Inner projections for two particles on a 4-sphere, with Lorentzian repulsion

Two spin-½ fermions on the surface of a 4-sphere in ℝ⁵ have H = −½(∇₁² + ∇₂²) + V, with V = 8/(0.25 + r²) along the chord r, for unit radius. E is the second level of symmetry ¹D°, whose states are functions of r times (x₁y₂ − x₂y₁)(z₁ − z₂) + (x₁z₂ − x₂z₁)(y₁ − y₂).

Bounds are rounded outwards (lower ones down, upper ones up). Gaps come from the printed numbers.

Write the state as f(r) times the free state with orbital momenta 1 and 2. On f, H = 7 + K + V, and means ⟨…⟩ have the weight r⁷(4 − r²)² on [0, 2]. Here Krᵏ = ¼k(k + 12) rᵏ − k(k + 6) rᵏ⁻², so Kr² = −16 + 7r² and Kr³ = −27r + (45/4)r³. Its levels are 0, 7, 16, 27, … ⟨Krᵏ⟩ = 0 and ⟨r⟩ = 640/429 give ⟨r²⟩ = 16/7, ⟨r³⟩ = 512/143, ⟨r⁴⟩ = 40/7, ⟨r⁵⟩ = 2048/221, ⟨r⁶⟩ = 320/21, ⟨r⁷⟩ = 8192/323 and ⟨r⁸⟩ = 128/3.

Schwarz's inequality gives V ≥ |g⟩⟨g|/⟨g²/V⟩ for any g. Choosing g = (K − ε)f makes this weaker repulsion solvable: it lifts as many of K's levels above ε as the quadratic form G = ⟨fg⟩ + ⟨g²/V⟩ has negative directions. Try f = 1 − (7/16)r², with Kf = 7 − (49/16)r² and 1/V = (0.25 + r²)/8:
⟨f²⟩ = ⟨1 − (7/8)r² + (49/256)r⁴⟩ = 1 − 2 + 35/32 = 3/32
⟨(0.25 + r²)f²⟩ = ⟨1/4 + (25/32)r² − (847/1024)r⁴ + (49/256)r⁶⟩ = 1/4 + 25/14 − 605/128 + 35/12 = 607/2688.
So G = (607/21504)(ε − 7)² − (3/32)(ε − 7), negative from 7.000 to 10.321. Hence E − 7 ≥ 10.321.

At ε = 11.099, one of two levels must be lifted:
f = 1 + 0.8245r² − 0.7805r³
g = −24.291 + 21.0735r − 3.3796255r² − 0.1178555r³
⟨fg⟩ ≈ −1.65094
⟨g²/V⟩ ≈ 1.65073.
G ≈ −0.00021 < 0, so E − 7 ≥ 11.099. Bazley's projection on 2, 3, 4, 8 and 16 of K's eigenfunctions gives 10.746, 11.071, 11.0981, 11.102845 and 11.102860485.

Building f from the first n of 1, r², r³, …, with Rayleigh–Ritz in the same, encloses E − 7. Gaps are relative to V's shift of this level, about 4.10.
n | lower | upper | gap | time
3 | 11.0994 | 11.1040 | 0.11% | 60 ms
4 | 11.10267 | 11.10290 | 0.0056% | 20 ms
6 | 11.10285990 | 11.10286057 | 1.6×10⁻⁵% | 30 ms
8 | 11.10286036 | 11.10286050 | 3.4×10⁻⁶% | 40 ms
12 | 11.10286048713 | 11.10286048717 | 9.8×10⁻¹⁰% | 80 ms
So 18.10286048713 ≤ E ≤ 18.10286048717.